Blume–Capel model on the strained kagome lattice, with J₁, J₂, h and D

The infinite strained kagome lattice has sites (1,−1), (1,1) of type A and (2,0) of type B, repeated with periods (4,0) and (2,2), with metric R² = x² + 4y². Each site has a spin S = 0 or ±1, and H = Σ J SᵢSⱼ + Σ D Sᵢ² − Σ h Sᵢ, counting each pair once, with couplings labelled by symmetry class.

class | R² | example | pairs per site
1 | 4 | (−1,1) to (1,1), A–A | 2/3
2 | 5 | (1,1) to (2,0), A–B | 4/3

Bound the ground-state energy per site, E₀, for (J₁, J₂, h, D) = (2, 2, 1, 2), (3, −2, 2, 1) and (−6, 6, 14, 1).

With spatial averages M = ⟨S⟩, Q = ⟨S²⟩ and C = ⟨SᵢSⱼ⟩, the energy per site is E = (2/3)J₁C₁ + (4/3)J₂C₂ − (2/3)hM_A − (1/3)hM_B + (2/3)DQ_A + (1/3)DQ_B. An inequality that holds in every state of a small cluster can be averaged over all the cluster's symmetry images. That makes it a linear constraint on these moments in any configuration, periodic or not. Below, a, b, c, … are the values on a cluster's sites, in order, and brackets give the classes of their pairs. Each step adds a constraint that the last optimum violates, and minimizes E again. The steps were picked from a wider search, with the final certificate known.

For (2, 2, 1, 2), E = −(2/3)M_A − (1/3)M_B + (4/3)Q_A + (2/3)Q_B + (4/3)C₁ + (8/3)C₂. Term by term, E ≥ −5 at the moments (M_A, M_B, Q_A, Q_B, C₁, C₂) = (1, 1, 0, 0, −1, −1).
On the site a (1,1) [type A], the integer N = a has ⟨N⟩ = M_A and ⟨N²⟩ = Q_A, so N(N−1) ≥ 0 gives L₁ = −M_A + Q_A ≥ 0. It was −1 at the last optimum; now linear programming gives E ≥ −13/3 at (0, 1, 0, 0, −1, −1).
On (2,0) [type B], (a)(a−1) ≥ 0 gives L₂ = −M_B + Q_B ≥ 0. It was −1; now E ≥ −4 at (0, 0, 0, 0, −1, −1).
On (2,0), (1,1) [types BA; in class 2], (a+b)(a+b−1) ≥ 0 gives L₃ = −M_A − M_B + Q_A + Q_B + 2C₂ ≥ 0. It was −2; now E ≥ −3 at (0, −1, 0, 1, −1, −1).
On the sites of L₃, (a+b)(a+b+1) ≥ 0 gives L₄ = M_A + M_B + Q_A + Q_B + 2C₂ ≥ 0. It was −2; now E ≥ −7/3 at (1, −1, 1, 1, −1, −1).
On (−1,1), (1,1) [types AA; in class 1], (a+b)(a+b−1) ≥ 0 gives L₅ = −M_A + Q_A + C₁ ≥ 0. It was −1; now E ≥ −2 at (0, 0, 1, 1, −1, −1).
On the triangle a (−1,1), b (1,1), c (0,2) [types AAB; ab in class 1; ac, bc in 2], (a+b+c)(a+b+c−1) ≥ 0 gives L₆ = −2M_A − M_B + 2Q_A + Q_B + 2C₁ + 4C₂ ≥ 0. It was −3; now E ≥ −5/9 at (−1, 1/3, 0, 1, −1, −1/6).
On the sites of L₆, (a+b+c)(a+b+c+1) ≥ 0 gives L₇ = 2M_A + M_B + 2Q_A + Q_B + 2C₁ + 4C₂ ≥ 0. It was −10/3; now E ≥ 0 at (1/2, −1, 1/2, 1, 0, −1/2).
The certificate is E = (1/2)L₆ + (1/6)L₇, in which no term is negative. From above, a search of periodic cells suggests S = −1 at (1,3); S = +1 at (1,1); otherwise S = 0, with periods (4,0), (2,2) (3-site cell). Per cell SᵢSⱼ sums to −2 over 2 and 0 over 4 pairs, and the moments are (0, 0, 1, 0, −1, 0), so E₀ = 0.
Relative to the ordering energy (a uniformly random configuration’s energy minus this one’s), 4/3, the gap went 375%, 325%, 300%, 225%, 175%, 150%, 42%, 0, and dropping one constraint reopens it to 75% (L₆) or 42% (L₇).

For (3, −2, 2, 1), E = −(4/3)M_A − (2/3)M_B + (2/3)Q_A + (1/3)Q_B + 2C₁ − (8/3)C₂. With L₁ to L₇, E ≥ −13/3 at (0, 1, 1, 1, −1, 1).
On the sites of L₃, (b−a)(b−a+1) ≥ 0 gives L₈ = M_A − M_B + Q_A + Q_B − 2C₂ ≥ 0. It was −1; now E ≥ −11/3 at (1, 1, 1, 1, 0, 1).
On the sites of L₅, (a+b−1)(a+b−2) ≥ 0 gives L₉ = 1 − 3M_A + Q_A + C₁ ≥ 0. It was −1, but (1/2, 1/2, 1, 1, −1/2, 1) still reaches −11/3.
On the sites of L₆, ab − ac − bc ≥ −1 in all 3³ states, so L₁₀ = 1 + C₁ − 2C₂ ≥ 0. It was −3/2; now E ≥ −2 at (1/2, 1, 1/2, 1, 0, 1/2).
The certificate is E + 2 = (1/3)L₂ + (1/3)L₅ + (1/3)L₉ + (4/3)L₁₀ + (1/3)(1 − M_B). Take S = 0 where x − y ≡ 0 mod 4; otherwise S = +1 (3-site cell). Per cell SᵢSⱼ sums to 0 over 2 and 2 over 4 pairs, which matches the optimum, so E₀ = −2.
Relative to the ordering energy, 2/3 + 2 = 8/3, the gap went 88%, 63%, 63%, 0, and dropping one constraint reopens it to 13% (L₂), 6.3% (L₅), 13% (L₉) or 63% (L₁₀). For general couplings the multipliers are (2D − 2J₁ − 2J₂)/3 on L₁, D/3 on L₂, (2J₁ + 2J₂ − h + D)/3 on L₅, (h − D)/3 on L₉, −2J₂/3 on L₁₀ and (h − D)/3 on (1 − M_B). Varying h alone, the proof holds for 1 ≤ h ≤ 3. Below 1 the structure is beaten by S = −1 at (1,3); S = +1 at (1,1); otherwise S = 0, with periods (4,0), (2,2) (3-site cell), with moments (0, 0, 1, 0, −1, 0). Above 3 it is beaten by S = +1 everywhere, with moments (1, 1, 1, 1, 1, 1).

For (−6, 6, 14, 1), E = −(28/3)M_A − (14/3)M_B + (2/3)Q_A + (1/3)Q_B − 4C₁ + 8C₂. With L₁ to L₁₀, E ≥ −17 at (1, 1, 1, 1, 1, 0).
On the sites of L₃, (a+2b−1)(a+2b−2) ≥ 0 gives L₁₁ = 2 − 6M_A − 3M_B + 4Q_A + Q_B + 4C₂ ≥ 0. It was −2; now E ≥ −47/3 at (1, −1, 1, 1, 1, −1).
The certificate is E + 47/3 = (8/3)L₃ + (2/3)L₁₁ + (8/3)(1 − M_A) + (14/3)(1 − Q_A) + 3(1 − Q_B) + 4(1 − C₁). Take S = +1 on type A and S = −1 on type B. Per cell SᵢSⱼ sums to 2 over 2 and −4 over 4 pairs, which matches the optimum, so E₀ = −47/3.
Relative to the ordering energy, 2/3 + 47/3 = 49/3, the gap went 8.2%, 0, and dropping one constraint reopens it to 8.2% (L₁₁). Dropping just L₃ costs nothing. As M_B = −1 + 2L₃ − L₁₁ + 4(1 − M_A) − 2(1 − Q_A) + (1 − Q_B), and M_B ≥ −1 always, any configuration within ε of E₀ has −1 ≤ M_B ≤ −1 + (3/2)ε.

The searches whose results were kept took 0.2 s.